A characteristic polynomial for hard-core bosons on two tetrahedra that share a corner

The bonds ⟨ij⟩ are 1–2, 1–3, 1–4, 2–3, 2–4, 3–4, 4–5, 4–6, 4–7, 5–6, 5–7, 6–7. N bosons, at most one to a site, have H = Σ [V nᵢnⱼ − t(bᵢ†bⱼ + bⱼ†bᵢ)]. Enclose the lowest eigenvalue E₀ for
  (a) N = 2; t = 2 on 1–2, 1–3, 2–3, 5–6, 5–7, 6–7 and 1 elsewhere; V = 3 on 1–2, 1–3, 2–3, 5–6, 5–7, 6–7 and 1 elsewhere
  (b) N = 2; t = 3; V = 8 on 1–2, 1–3, 2–3, 5–6, 5–7, 6–7 and 4 elsewhere
  (c) N = 2; t = 1 on 1–2, 1–3, 2–3, 5–6, 5–7, 6–7 and 3 elsewhere; V = 8 on 1–2, 1–3, 2–3, 5–6, 5–7, 6–7 and −1 elsewhere
  (d) N = 2; t = 1; V = 3

Bounds are rounded outwards (lower ones down, upper ones up). Percentages come from the rounded numbers as printed.

(a) No off-diagonal element is positive, so by Perron–Frobenius some ground state is nonnegative and has every symmetry. Up to the site permutations (1 5 2 6 3 7) and (1 2), the amplitudes (with their weights) are ψ₁ on 1100000 (6), ψ₂ on 1001000 (6), ψ₃ on 1000100 (9). The weight w counts the configurations that share an amplitude. H is symmetric for the squared norm Σ wψ², and ⟨H⟩ = Σ wψ(Hψ)/Σ wψ². On the amplitudes, H acts as
  (Hψ)₁ = −ψ₁ − 2ψ₂
  (Hψ)₂ = −2ψ₁ − 3ψ₂ − 3ψ₃
  (Hψ)₃ = −2ψ₂ − 8ψ₃
The sums of the principal minors, size by size, are −1 − 3 − 8 = −12; −1 + 8 + 18 = 25; 14. So q(x) = det(x − H) = x³ + 12x² + 25x − 14.

Expand about a whole number just below the spectrum: q(−10 + u) = u³ − 18u² + 85u − 64. The roots u are real because H is Hermitian, and positive because the signs alternate. With cₖ the coefficient of uᵏ, Σ 1/u = −c₁/c₀ and Σ 1/u² = (c₁² − 2c₀c₂)/c₀², and each sum exceeds the term of the lowest root. Σ 1/u = 85/64 gives E₀ ≥ −9.2471 (Newton's step), and Σ 1/u² = (85² − 2·64·18)/64² gives E₀ ≥ −10 + 64/√4921 ≥ −9.0877. The quotient of the sums is a weighted mean of the roots, so E₀ ≤ −10 + 85·64/4921 ≤ −8.8945. The trial state ψ = (1, 4, 7) has Hψ = (−9, −35, −64) and ⟨H⟩ = (−54 − 840 − 4032)/(6 + 96 + 441) = −1642/181 ≤ −9.0718.

Hence −9.0877 ≤ E₀ ≤ −9.0718, a gap of 0.18% of the trial energy's depth below the best unsymmetrized configuration (at 0). Numerically (uncertified) E₀ ≈ −9.0753, so the lower bound has 78% of the slack.

(b) Now
  (Hψ)₁ = 2ψ₁ − 6ψ₂
  (Hψ)₂ = −6ψ₁ − 2ψ₂ − 9ψ₃
  (Hψ)₃ = −6ψ₂ − 12ψ₃
The minors add to 2 − 2 − 12 = −12; −40 − 24 − 30 = −94; 372. So q(x) = x³ + 12x² − 94x − 372.

Now q(−17 + u) = u³ − 39u² + 365u − 219. Σ 1/u = 5/3 gives E₀ ≥ −16.4000, and Σ 1/u² = (365² − 2·219·39)/219² gives E₀ ≥ −17 + 219/√116143 ≥ −16.3574. Their quotient gives E₀ ≤ −17 + 365·219/116143 ≤ −16.3117. The trial state ψ = (1, 3, 4) has Hψ = (−16, −48, −66) and ⟨H⟩ = (−96 − 864 − 2376)/(6 + 54 + 144) = −278/17 ≤ −16.3529.

Hence −16.3574 ≤ E₀ ≤ −16.3529, a gap of 0.028% of the trial energy's depth below the best unsymmetrized configuration (at 0). Numerically E₀ ≈ −16.35648, so the upper bound has 80% of the slack.

(c) Now
  (Hψ)₁ = 6ψ₁ − 6ψ₂
  (Hψ)₂ = −6ψ₁ − 3ψ₂ − 9ψ₃
  (Hψ)₃ = −6ψ₂ − 4ψ₃
The minors add to 6 − 3 − 4 = −1; −54 − 24 − 42 = −120; −108. So q(x) = x³ + x² − 120x + 108.

Now q(−12 + u) = u³ − 35u² + 288u − 36. Σ 1/u = 8 gives E₀ ≥ −11.8750, and Σ 1/u² = (288² − 2·36·35)/36² gives E₀ ≥ −12 + 36/√80424 ≥ −11.8731. Their quotient gives E₀ ≤ −12 + 288·36/80424 ≤ −11.8710. The trial state ψ = (3, 9, 7) has Hψ = (−36, −108, −82) and ⟨H⟩ = (−648 − 5832 − 5166)/(54 + 486 + 441) = −1294/109 ≤ −11.8715.

Hence −11.8731 ≤ E₀ ≤ −11.8715, a gap of 0.015% of the trial energy's depth below the best unsymmetrized configuration (at −1). Numerically E₀ ≈ −11.87305, so the upper bound has 97% of the slack.

(d) Now
  (Hψ)₁ = ψ₁ − 2ψ₂
  (Hψ)₂ = −2ψ₁ + ψ₂ − 3ψ₃
  (Hψ)₃ = −2ψ₂ − 4ψ₃
The minors add to 1 + 1 − 4 = −2; −3 − 4 − 10 = −17; 6. So q(x) = x³ + 2x² − 17x − 6.

Now q(−6 + u) = u³ − 16u² + 67u − 48. Σ 1/u = 67/48 gives E₀ ≥ −5.2836, and Σ 1/u² = (67² − 2·48·16)/48² gives E₀ ≥ −6 + 48/√2953 ≥ −5.1167. Their quotient gives E₀ ≤ −6 + 67·48/2953 ≤ −4.9109. The trial state ψ = (2, 6, 11) has Hψ = (−10, −31, −56) and ⟨H⟩ = (−120 − 1116 − 5544)/(24 + 216 + 1089) = −2260/443 ≤ −5.1015.

Hence −5.1167 ≤ E₀ ≤ −5.1015, a gap of 0.30% of the trial energy's depth below the best unsymmetrized configuration (at 0). Numerically E₀ ≈ −5.1017, so the lower bound has 99% of the slack.